Concavity in a coupling for the quantum dimer model on a graph of twelve sites and 16 bonds

The bonds ⟨ij⟩ are 1–2, 1–3, 2–4, 3–4, 3–5, 4–6, 4–7, 5–7, 5–8, 6–9, 7–9, 7–10, 8–10, 9–11, 10–11, 11–12. The states are the coverings of all sites by disjoint bonds. Each way of re-pairing two dimers has amplitude −t, and adds v to the energy of the covering that allows it. Bound the lowest eigenvalue E(v) over the whole range given, and at its midpoint the ground-state mean O of dH/dv, which is the number of possible re-pairings.
  (a) t = 1; −4 ≤ v ≤ 2
  (b) t = 1; −4 ≤ v ≤ −2
  (c) t = 2; −3 ≤ v ≤ 1
  (d) t = 1; −6 ≤ v ≤ −2

Bounds are rounded outwards (lower ones down, upper ones up). Percentages come from the rounded numbers as printed.

(a) No off-diagonal element is positive, so by Perron–Frobenius some ground state is nonnegative and has every symmetry. The amplitudes are ψ₁ on [1–2 3–4 5–7 6–9 8–10 11–12], ψ₂ on [1–2 3–4 5–8 6–9 7–10 11–12], ψ₃ on [1–2 3–5 4–6 7–9 8–10 11–12], ψ₄ on [1–2 3–5 4–7 6–9 8–10 11–12], ψ₅ on [1–3 2–4 5–7 6–9 8–10 11–12], ψ₆ on [1–3 2–4 5–8 6–9 7–10 11–12]. On the amplitudes, H acts as
  (Hψ)₁ = 3vψ₁ − ψ₂ − ψ₄ − ψ₅
  (Hψ)₂ = −ψ₁ + 2vψ₂ − ψ₆
  (Hψ)₃ = vψ₃ − ψ₄
  (Hψ)₄ = −ψ₁ − ψ₃ + 2vψ₄
  (Hψ)₅ = −ψ₁ + 2vψ₅ − ψ₆
  (Hψ)₆ = −ψ₂ − ψ₅ + 2vψ₆

For any positive ψ, the lowest level is a weighted average of the entry-by-entry ratios Hψ/ψ, as the overlap of ψ with that nonnegative ground state shows. So the least ratio is a lower bound (Barta). Barta's bound at the two ends:
  at v = −4, ψ = (59, 14, 2, 13, 14, 6) gives Hψ = (−749, −177, −21, −165, −177, −76) and E ≥ −749/59 ≥ −12.70
  at v = 2, ψ = (9, 6, 60, 28, 6, 5) gives Hψ = (14, 10, 92, 43, 10, 8) and E ≥ 23/15 ≥ 1.53
A minimum of linear functions is concave, so in between E lies above the chord through these bounds: E ≥ −3.216 + 2.371v, with its left end kept and its slope rounded down.

The trial state (9, 5, 1, 4, 5, 4) gives
  E ≤ [−126 − 65 − 4 − 40 − 65 − 40 + (243 + 50 + 1 + 32 + 50 + 32)v]/(81 + 25 + 1 + 16 + 25 + 16) = (−340 + 408v)/164,
so −5.587 ≤ E(−1) ≤ −4.56. The midpoint's ground state is a trial state at both ends, so E(midpoint ± s) ≤ E(midpoint) ± sO. Thus (1.53 + 4.56)/3 ≤ O ≤ (−4.56 + 12.7)/3, or 2.030 ≤ O ≤ 2.714. Numerically (uncertified) E(−1) ≈ −4.562 and O ≈ 2.485, so the range is 28% of |O|.

(b) Now
  (Hψ)₁ = 3vψ₁ − ψ₂ − ψ₄ − ψ₅
  (Hψ)₂ = −ψ₁ + 2vψ₂ − ψ₆
  (Hψ)₃ = vψ₃ − ψ₄
  (Hψ)₄ = −ψ₁ − ψ₃ + 2vψ₄
  (Hψ)₅ = −ψ₁ + 2vψ₅ − ψ₆
  (Hψ)₆ = −ψ₂ − ψ₅ + 2vψ₆

Barta's bound at the two ends:
  at v = −4, ψ = (59, 14, 2, 13, 14, 6) gives Hψ = (−749, −177, −21, −165, −177, −76) and E ≥ −749/59 ≥ −12.70
  at v = −2, ψ = (55, 22, 4, 19, 22, 14) gives Hψ = (−393, −157, −27, −135, −157, −100) and E ≥ −393/55 ≥ −7.15
The chord gives E ≥ −1.6 + 2.775v.

The trial state (14, 4, 1, 4, 4, 2) gives
  E ≤ [−168 − 64 − 4 − 60 − 64 − 16 + (588 + 32 + 1 + 32 + 32 + 8)v]/(196 + 16 + 1 + 16 + 16 + 4) = (−376 + 693v)/249,
so −9.925 ≤ E(−3) ≤ −9.85. The ends then give (−7.15 + 9.85) ≤ O ≤ (−9.85 + 12.7), or 2.700 ≤ O ≤ 2.850. Numerically E(−3) ≈ −9.866 and O ≈ 2.783, so the range is 5.4% of |O|.

(c) Now
  (Hψ)₁ = 3vψ₁ − 2ψ₂ − 2ψ₄ − 2ψ₅
  (Hψ)₂ = −2ψ₁ + 2vψ₂ − 2ψ₆
  (Hψ)₃ = vψ₃ − 2ψ₄
  (Hψ)₄ = −2ψ₁ − 2ψ₃ + 2vψ₄
  (Hψ)₅ = −2ψ₁ + 2vψ₅ − 2ψ₆
  (Hψ)₆ = −2ψ₂ − 2ψ₅ + 2vψ₆

Barta's bound at the two ends:
  at v = −3, ψ = (51, 24, 5, 20, 24, 17) gives Hψ = (−595, −280, −55, −232, −280, −198) and E ≥ −35/3 ≥ −11.67
  at v = 1, ψ = (36, 33, 17, 26, 33, 32) gives Hψ = (−76, −70, −35, −54, −70, −68) and E ≥ −17/8 ≥ −2.13
The chord gives E ≥ −4.515 + 2.385v.

The trial state (12, 8, 2, 6, 8, 7) gives
  E ≤ [−528 − 304 − 24 − 168 − 304 − 224 + (432 + 128 + 4 + 72 + 128 + 98)v]/(144 + 64 + 4 + 36 + 64 + 49) = (−1552 + 862v)/361,
so −6.900 ≤ E(−1) ≤ −6.68. The ends then give (−2.13 + 6.68)/2 ≤ O ≤ (−6.68 + 11.67)/2, or 2.275 ≤ O ≤ 2.495. Numerically E(−1) ≈ −6.688 and O ≈ 2.386, so the range is 9.2% of |O|.

(d) Now
  (Hψ)₁ = 3vψ₁ − ψ₂ − ψ₄ − ψ₅
  (Hψ)₂ = −ψ₁ + 2vψ₂ − ψ₆
  (Hψ)₃ = vψ₃ − ψ₄
  (Hψ)₄ = −ψ₁ − ψ₃ + 2vψ₄
  (Hψ)₅ = −ψ₁ + 2vψ₅ − ψ₆
  (Hψ)₆ = −ψ₂ − ψ₅ + 2vψ₆

Barta's bound at the two ends:
  at v = −6, ψ = (55, 9, 1, 9, 9, 3) gives Hψ = (−1017, −166, −15, −164, −166, −54) and E ≥ −1017/55 ≥ −18.50
  at v = −2, ψ = (55, 22, 4, 19, 22, 14) gives Hψ = (−393, −157, −27, −135, −157, −100) and E ≥ −393/55 ≥ −7.15
The chord gives E ≥ −1.475 + 2.8375v.

The trial state (9, 2, 0, 2, 2, 1) gives
  E ≤ [−54 − 20 − 18 − 20 − 4 + (243 + 8 + 8 + 8 + 2)v]/(81 + 4 + 4 + 4 + 1) = (−116 + 269v)/94,
so −12.825 ≤ E(−4) ≤ −12.68. The ends then give (−7.15 + 12.68)/2 ≤ O ≤ (−12.68 + 18.5)/2, or 2.765 ≤ O ≤ 2.910. Numerically E(−4) ≈ −12.688 and O ≈ 2.855, so the range is 5.1% of |O|.